Cutting a C₂₃H₁₇ cation with four hexagons into fragments: lower bounds in the Hubbard model

The neutral parent is C₂₃H₁₇, with the SMILES [CH2]c1ccc(C=Cc2ccc3ccc4ccccc4c3c2)cc1. Its 23 carbons, numbered in that order, have one π orbital each, and the 26 bonds are 1–2–…–21, 22–23, 2–23, 5–22, 8–21, 11–20 and 14–19. The Hamiltonian is H = −t Σ hᵢⱼ + U Σ nᵢ↑nᵢ↓, where hᵢⱼ = Σσ (c†ᵢσ cⱼσ + h.c.) hops along a bond. Here t = 1 and U = 2, so energies are in units of t.

We bound E₀, the lowest energy of this finite lattice model with 22 π electrons, using interacting pieces of at most six atoms.

Bounds are rounded outwards (lower ones down, upper ones up), unless marked “about”. Gaps and percentages come from the printed numbers.

From above, the best determinant found, which breaks spin symmetry with |n↑ − n↓| up to 0.44, gives −20.548 and a matrix-product state of bond dimension 300 gives E₀ ≤ −22.038, with a hopping energy of −29.6. For a lower bound, put xᵢ = nᵢ − 1 and qᵢ = xᵢ²/2. Since Σxᵢ = −1, the on-site terms equal 2Σqᵢ − 1, and any multiple μ(Σxᵢ + 1) can be subtracted. If H is cut into pieces, E₀ is at least the sum of their lowest eigenvalues, each taken over all electron numbers N and spins S (Anderson's bound).

Start with the bonds. Each term is shared equally among those of the 26 pieces that contain it. Here μ = −1.8, which leaves a constant of 0.8. Like pieces share a row.

piece | how many | N, S | energy ≥
−h₁₂ + 2q₁ + (2/3)q₂ + 1.8x₁ + 0.6x₂ | 1 | 2, 0 | −1.622
−h₂₃ + (2/3)q₂ + q₃ + 0.6x₂ + 0.9x₃ | 14 | 2, 0 | −1.641
−h₃₄ + q₃ + q₄ + 0.9(x₃ + x₄) | 8 | 2, 0 | −1.562
−h₁₁,₂₀ + (2/3)(q₁₁ + q₂₀) + 0.6(x₁₁ + x₂₀) | 3 | 2, 0 | −1.695

So E₀ ≥ 0.8 − 1.622 − 14×1.641 − 8×1.562 − 3×1.695 = −41.377. The pieces' ground states disagree: ⟨q₂⟩ is 0.203 in {2, 3} but 0.217 in {1, 2} (the symmetry-averaged trial state has 0.197). Moving a little of a term to the piece where it contributes the higher energy raises the sum.

The next table tunes the shares, then adds a free-electron piece that spans the whole graph (its minimum is −Σ|one-electron levels|), and then lets overlapping pieces trade terms Sᵢ·Sⱼ, xᵢxⱼ and longer hops that cancel in the sum. Each entry has its own tuned μ. A piece that lies inside a larger one is dropped. A linking piece is a bond that those rings miss, with its neighbours if that makes at most six.

pieces | how many | atoms in each | equal | tuned | free piece | trades | gap/hopping energy | seconds
bonds | 26 | 2 | −41.32 | −41.11 | −28.46 | −28.46 | 22% | 2.3
stars (an atom and its neighbours) | 22 | 3–4 | −26.72 | −25.07 | −24.90 | −24.58 | 8.6% | 3.8
connected triples | 36 | 3 | −29.25 | −28.04 | −25.88 | −25.61 | 12% | 6.5
hexagons with linking pieces | 8 | 4–6 | −26.19 | −25.20 | −24.22 | −23.78 | 5.9% | 13
connected sets of four | 55 | 4 | −29.17 | −24.75 | −24.58 | −23.65 | 5.4% | 46
bonds with all their neighbours | 25 | 4–6 | −26.76 | −24.53 | −24.35 | −23.11 | 3.6% | 36

For the bonds with all their neighbours, the three steps remove 47%, 4% and 26% of the equal shares' gap. The connected sets of four end above the hexagons with linking pieces, although the latter have up to six atoms. Without the free piece, the tuned bonds do worse than simply dropping U, which gives about −31.12.

Here is a whole certificate on the hexagons with linking pieces, with the shares from the column “tuned” rounded. Here μ = −0.6, which leaves a constant of −0.4. A piece's slack is its mean in the trial state less its bound.

piece | copies | N, S | energy ≥ | slack
−h₁₂ − 0.6(h₂₃ + h₂,₂₃) + 2q₁ + 1.7q₂ + 0.6x₁ + 0.3x₂ | 1 | tie, 2 to 4 electrons | −1.969 | 0.076
−0.4(h₂₃ + h₂,₂₃) − (h₃₄ + h₂₂,₂₃) − 0.6(h₄₅ + h₅,₂₂) + 0.3q₂ + 2(q₃ + q₂₃) + 1.9(q₄ + q₂₂) + 0.6q₅ + 0.3(x₂ + x₅) + 0.6(x₃ + x₄ + x₂₂ + x₂₃) | 1 | 5, 1/2 | −3.658 | 0.241
−0.4(h₄₅ + h₅,₂₂) − 0.7h₅₆ − 0.3h₆₇ + 0.1(q₄ + q₂₂) + 1.3q₅ + 1.1q₆ + 0.2q₇ + 0.2x₅ + 0.3x₆ + 0.1x₇ | 1 | 5, 1/2 | −1.640 | 0.205
−0.3h₅₆ − 0.5h₆₇ − 0.2h₇₈ + 0.1(q₅ + q₈) + 0.9q₆ + 0.8q₇ + 0.1(x₅ + x₈) + 0.2(x₆ + x₇) | 1 | 3, 1/2 | −1.014 | 0.144
−0.2h₆₇ − 0.8h₇₈ − 0.6h₈₉ − 0.5h₈,₂₁ + q₇ + 1.6q₈ + 0.3q₉ + 0.1q₂₁ + 0.1x₆ + 0.3x₇ + 0.2x₈ | 1 | 5, 1/2 | −1.903 | 0.218
−0.4h₈₉ − 0.5(h₈,₂₁ + h₁₁,₂₀) − (h₉,₁₀ + h₁₀,₁₁ + h₂₀,₂₁) + 0.3q₈ + 1.7q₉ + 2q₁₀ + q₁₁ + 0.9q₂₀ + 1.9q₂₁ + 0.3(x₈ + x₁₁) + 0.6(x₉ + x₁₀ + x₂₁) + 0.4x₂₀ | 1 | 6, 0 | −4.314 | 0.569
−(h₁₁,₁₂ + h₁₂,₁₃ + h₁₃,₁₄ + h₁₉,₂₀) − 0.5h₁₁,₂₀ − 0.6h₁₄,₁₉ + q₁₁ + 2(q₁₂ + q₁₃) + 1.1(q₁₄ + q₂₀) + 1.3q₁₉ + 0.3x₁₁ + 0.6(x₁₂ + x₁₃) + 0.2(x₁₄ + x₁₉ + x₂₀) | 1 | 6, 0 | −5.141 | 1.294
−(h₁₄,₁₅ + h₁₅,₁₆ + h₁₆,₁₇ + h₁₇,₁₈ + h₁₈,₁₉) − 0.4h₁₄,₁₉ + 0.9q₁₄ + 2(q₁₅ + q₁₆ + q₁₇ + q₁₈) + 0.7q₁₉ + 0.4(x₁₄ + x₁₉) + 0.6(x₁₅ + x₁₆ + x₁₇ + x₁₈) | 1 | 6, 0 | −5.216 | 0.470

So E₀ ≥ −0.4 − 1.969 − 3.658 − 1.640 − 1.014 − 1.903 − 4.314 − 5.141 − 5.216 = −25.255. The slacks add up to 3.217, which is this certificate's gap, and 40% of that lies in the piece on {11, 12, 13, 14, 19, 20}. The best entry in the table of all the cuts gives −23.11 ≤ E₀ ≤ −22.038.